A Landau-level droplet of five spin-polarized fermions at L = 22 with Gaussian repulsion: bounds from smaller clusters

Five spin-polarized fermions in the plane are restricted to one Landau level, with orbitals of angular momentum 0, 1, 2, … and total angular momentum L = 22, which leaves 47 states. A pair of relative angular momentum m (odd) has the energy V_m = (3/4)^m, as for a Gaussian potential in the lowest level. Bound the least interaction energy E.

Bounds are rounded outwards (lower ones down, upper ones up), the certificate's constant down, and the first term of each S(x) up. Gaps come from the printed numbers.

The energy is Σ V_m n_m, where n_m ≥ 0 is the mean number of pairs with that m, so conditions on the n_m bound it from below. The m of the 10 pairs sum to 5/2 times the part of L that isn't in the centre of mass, so Σ m n_m ≤ 5·22/2 = 55, a mean m ≤ 11/2. The optimum, on the convex hull of V_m, is n₅ = 7.5 and n₇ = 2.5, with V₅ = 243/1024 and V₇ ≈ 0.1335, so E ≥ 7.5·(243/1024) + 2.5·0.1335 → 2.11.

The guiding-centre structure factor at wave number √x is a mean square. Averaged over directions, that says S(x) = 2.5 exp(x/2) + Σ n_m L_m(x) ≥ 0, with Laguerre's L_m. With the first term rounded up, that optimum has S(0.6) ≈ 3.38 + 7.5·(−0.534) + 2.5·(−0.504) ≈ −1.9. Imposing it at 19 points up to x = 5 gives 2.69, at n₁ ≈ 1.49, n₃ ≈ 1.52 and n₇ ≈ 6.99 (rounded afterwards). The rounded certificate is V_m ≥ 0.6816 − 0.056 m + 0.31 L_m(0.6) for m = 1, 3, …, 21, so E ≥ 10·0.6816 − 0.056·55 − 0.31·3.38 ≥ 2.68. The unrounded certificate, which isn't printed, proves the stronger 2.69.

Clusters give another bound. Let e_k(M) be the least energy of k particles with angular momentum M. Any k of the five have the same energy per pair as the whole, and a mean internal M ≤ 22(k − 1)/4, so the lower convex hull of e_k over all M ≤ 22 bounds that energy. Only M near the mean are listed, but the hull also takes in the others, bounded by diagonalization or by the hull for k − 1.
k = 3, mean M ≤ 11: for M = 6 to 16, e₃ ≥ 1.3463, 1.3463, 1.178, 0.9, 0.9, 0.8222, 0.6023, 0.6023, 0.578, 0.4027, 0.4027. The hull rests on M = 9 and 12, so E ≥ (10/3)·[(1/3)·0.9 + (2/3)·0.6023] ≥ 2.33.
k = 4, mean M ≤ 33/2: for M = 12 to 21, e₄ ≥ 2.3539, 2.1856, 1.9264, 1.9264, 1.7992, 1.6661, 1.4251, 1.4251, 1.3632, 1.2628. The hull rests on M = 14 and 18, so E ≥ (10/6)·[(3/8)·1.9264 + (5/8)·1.4251] ≥ 2.68.

From above, the best single configuration, in the orbitals 0, 4, 5, 6, 7, has n₁, n₃, …, n₁₅ ≈ 1.79, 3.14, 1.46, 0.92, 1.17, 1.10, 0.42, 0 and, from all its unrounded n_m, E ≤ 3.29. Diagonalization gives 1.08, 3.51, 1.83, 1.15, 1.01, 0.84, 0.46, 0.11 and E ≤ 3.01.
bound | largest matrix | E ≥ | gap/3.01 | time
pairs | 1 | 2.11 | 30% | –
pairs and S(x) | 1 | 2.69 | 11% | 2 ms
k = 3 | 21 | 2.33 | 23% | 9 ms
k = 4 | 64 | 2.68 | 11% | 10 ms

For L = 19 to 24, the best of these methods, rerun at each L, put E in [3.15, 3.48], [3.00, 3.22], [2.84, 3.22], [2.69, 3.01], [2.55, 2.87], [2.41, 2.76].